Contact forces on a line: energy bounds for AAB, ABB and AABB with masses 1 : 4

Particles on a continuous line, at zero total momentum, have H = Σpᵢ²/2mᵢ − Σgᵢⱼ δ(xᵢ − xⱼ), with ħ = 1, masses m_A = 1 and m_B = 4, and couplings g_AA = 0, g_AB = 4 and g_BB = 1. Like particles are bosons. Bound the bottom E of the spectrum of AAB, ABB and AABB, and test its stability.

Bounds given as decimals are rounded outwards (lower ones down, upper ones up), and decimal values of ε down. Percentages come from the printed numbers.

Pairs. If the kinetic energy is shared out as Σaᵢⱼpᵢⱼ², with pᵢⱼ conjugate to xᵢ − xⱼ, each attractive pair contributes at least −g²/4a. With μ the reduced mass, the naive a = 1/[2μ(N − 1)], for N particles, drops the pairs' overall motion, and Hall and Post's a = (mᵢ + mⱼ)/(2μΣm) does not. Their optimized version also mixes spectators' momenta into each pᵢⱼ (particles are numbered alphabetically). Percentages are gaps to the best upper bound, relative to its size.
For AAB, the attractive pairs AB get a = 5/16 and E ≥ 2 × (−64/5) = −128/5 (99%), or a = 25/48 and E ≥ 2 × (−192/25) = −384/25 (19%). With p₁₃ = (p₁ − p₃)/2 − (75/188)p₂, the shares can be a = 0.6186, rounded down, and E ≥ −12.94 (0.60%).
For ABB, the attractive pairs AB and BB get a = (5/16, 1/8) and E ≥ 2 × (−64/5) − 2 = −138/5 (52%), or a = (25/72, 2/9) and E ≥ 2 × (−288/25) − 9/8 ≥ −24.17 (33%). With p₁₂ = (p₁ − p₂)/2 − (1/11)p₃ and p₂₃ = (p₂ − p₃)/2, the shares can be a = (0.44448, 0.10122), rounded down, and E ≥ −20.47 (13%).
For AABB, the attractive pairs AB and BB get a = (5/24, 1/12) and E ≥ 4 × (−96/5) − 3 = −399/5 (112%), or a = (5/16, 1/5) and E ≥ 4 × (−64/5) − 5/4 = −1049/20 (40%). With p₁₃ = (p₁ − p₃)/2 − (65/224)p₂ − (39/224)p₄ and p₃₄ = (p₃ − p₄)/2, the shares can be a = (0.39995, 0.080087), rounded down, and E ≥ −43.13 (15%).

Orderings. Cut space into the orderings of the particles, and split each contact's g into shares y and y′ for the two orderings that meet there. In one ordering, give the particles numbers u that step up by y from left to right. Completing the squares |∂ᵢΨ + 2mᵢuᵢΨ|², with Σmu shifted to 0, absorbs those shares and leaves the energy ε = −2[Σmu² − (Σmu)²/Σm], so E ≥ min ε. One choice is y = g/2. Another is Barta's, 2mᵢuᵢ = −∂ᵢ ln ψ for ψ = exp(−Σκᵢⱼ|xᵢ − xⱼ|) with κ = μg, and then ε is ψ's local energy. Mirror images are counted together.
For AAB, κ = 0 (AA) and 16/5 (AB).
ordering | ε for y = g/2 | 2mu from ψ | its ε
AAB | −32/3 | −16/5, −16/5, 32/5 | −384/25
ABA | −16 | −16/5, 0, 16/5 | −256/25
Halving is limited by ABA, where u = (0, 2, 4) and E ≥ −2[32 − 12²/6] = −16 (24%). Barta's choice is limited by AAB, and gives E ≥ −384/25 (19%).
For ABB, κ = 16/5 (AB) and 2 (BB).
ordering | ε for y = g/2 | 2mu from ψ | its ε
ABB | −10 | −32/5, 6/5, 26/5 | −601/25
BAB | −64 | −26/5, 0, 26/5 | −169/25
Halving is limited by BAB, where u = (0, 2, 4) and E ≥ −2[68 − 18²/9] = −64 (252%). Barta's choice is limited by ABB, and gives E ≥ −601/25 (32%).
For AABB, κ = 0 (AA), 16/5 (AB) and 2 (BB).
ordering | ε for y = g/2 | 2mu from ψ | its ε
AABB | −86/5 | −32/5, −32/5, 22/5, 42/5 | −261/5
ABAB | −464/5 | −32/5, −2, 0, 42/5 | −149/5
ABBA | −85/4 | −32/5, −2, 2, 32/5 | −1049/25
BAAB | −64 | −42/5, 0, 0, 42/5 | −441/25
Halving is limited by ABAB, where u = (0, 2, 4, 6) and E ≥ −2[176 − 36²/10] = −464/5 (147%). Barta's choice is limited by AABB, and gives E ≥ −261/5 (39%).

Best shares. Maximizing min ε, with y + y′ ≥ g at each contact, is a convex problem, whose solution is rounded here. The last column compares its multipliers with the orderings' probabilities in the best one-term trial state, each rounded so that they add up to 1. For AAB:
ordering | y | ε | probability
AAB | 0, 2.2 | −12.91 | 0.551 / 0.516
ABA | 1.8, 1.8 | −12.96 | 0.449 / 0.484
So E ≥ −12.96, and with six decimals in y, E ≥ −12.931 (0.53%, 0.05 s).
For ABB:
ordering | y | ε | probability
ABB | 2.92, 0.5 | −18.87 | 0.755 / 0.678
BAB | 1.08, 1.08 | −18.67 | 0.245 / 0.322
So E ≥ −18.87, and with six decimals in y, E ≥ −18.82 (3.5%, 0.01 s).
For AABB:
ordering | y | ε | probability
AABB | 0, 3.16, 0.5 | −38.21 | 0.327 / 0.278
ABAB | 2.45, 0.84, 1.2 | −38.13 | 0.312 / 0.343
ABBA | 2.8, 0.5, 2.8 | −38.21 | 0.283 / 0.270
BAAB | 1.55, 0, 1.55 | −38.44 | 0.078 / 0.109
So E ≥ −38.44, and with six decimals in y, E ≥ −38.21 (1.7%, 0.02 s).

Upper bounds. The state exp(−Σ c × gap between neighbours) is continuous if each rate c depends only on the two groups that the gap separates, and an ordering then has weight Π1/c, as does its mirror image.
For AAB, ψ has c = 16/5 (A|AB) and 32/5 (B|AA), and the weighted mean of its ε gives E ≤ −64/5. Rates (3.3, 6.2) give −12.846, and a sum of six such terms gives −12.863 (0.2 s).
For ABB, ψ has c = 32/5 (A|BB) and 26/5 (B|AB), and the weighted mean of its ε gives E ≤ −611/35. Rates (5.9, 6.2) give −18.02, and a sum of six such terms gives −18.19 (0.2 s).
For AABB, ψ has c = 32/5 (A|ABB), 42/5 (B|AAB), 64/5 (AA|BB) and 42/5 (AB|AB), and the weighted mean of its ε gives E ≤ −36.50. Rates (6.1, 9.6, 12, 9.7) give −37.31, and a sum of six such terms gives −37.58 (3.0 s).

Result. The same method bounds the fragments, whose energies are the break-up thresholds. For AAB, −12.931 ≤ E ≤ −12.863. The thresholds obey E(AB) ≥ −32/5 and E(AA) ≥ 0, so AAB is stable by at least 6.4. For ABB, −18.82 ≤ E ≤ −18.19. The thresholds obey E(AB) ≥ −32/5 and E(BB) ≥ −1, so ABB is stable by at least 11. For AABB, −38.21 ≤ E ≤ −37.58. The thresholds obey E(ABB) ≥ −18.82, E(AAB) ≥ −12.94, E(AB) + E(AB) ≥ −12.80 and E(BB) + E(AA) ≥ −1.00, so AABB is stable by at least 18.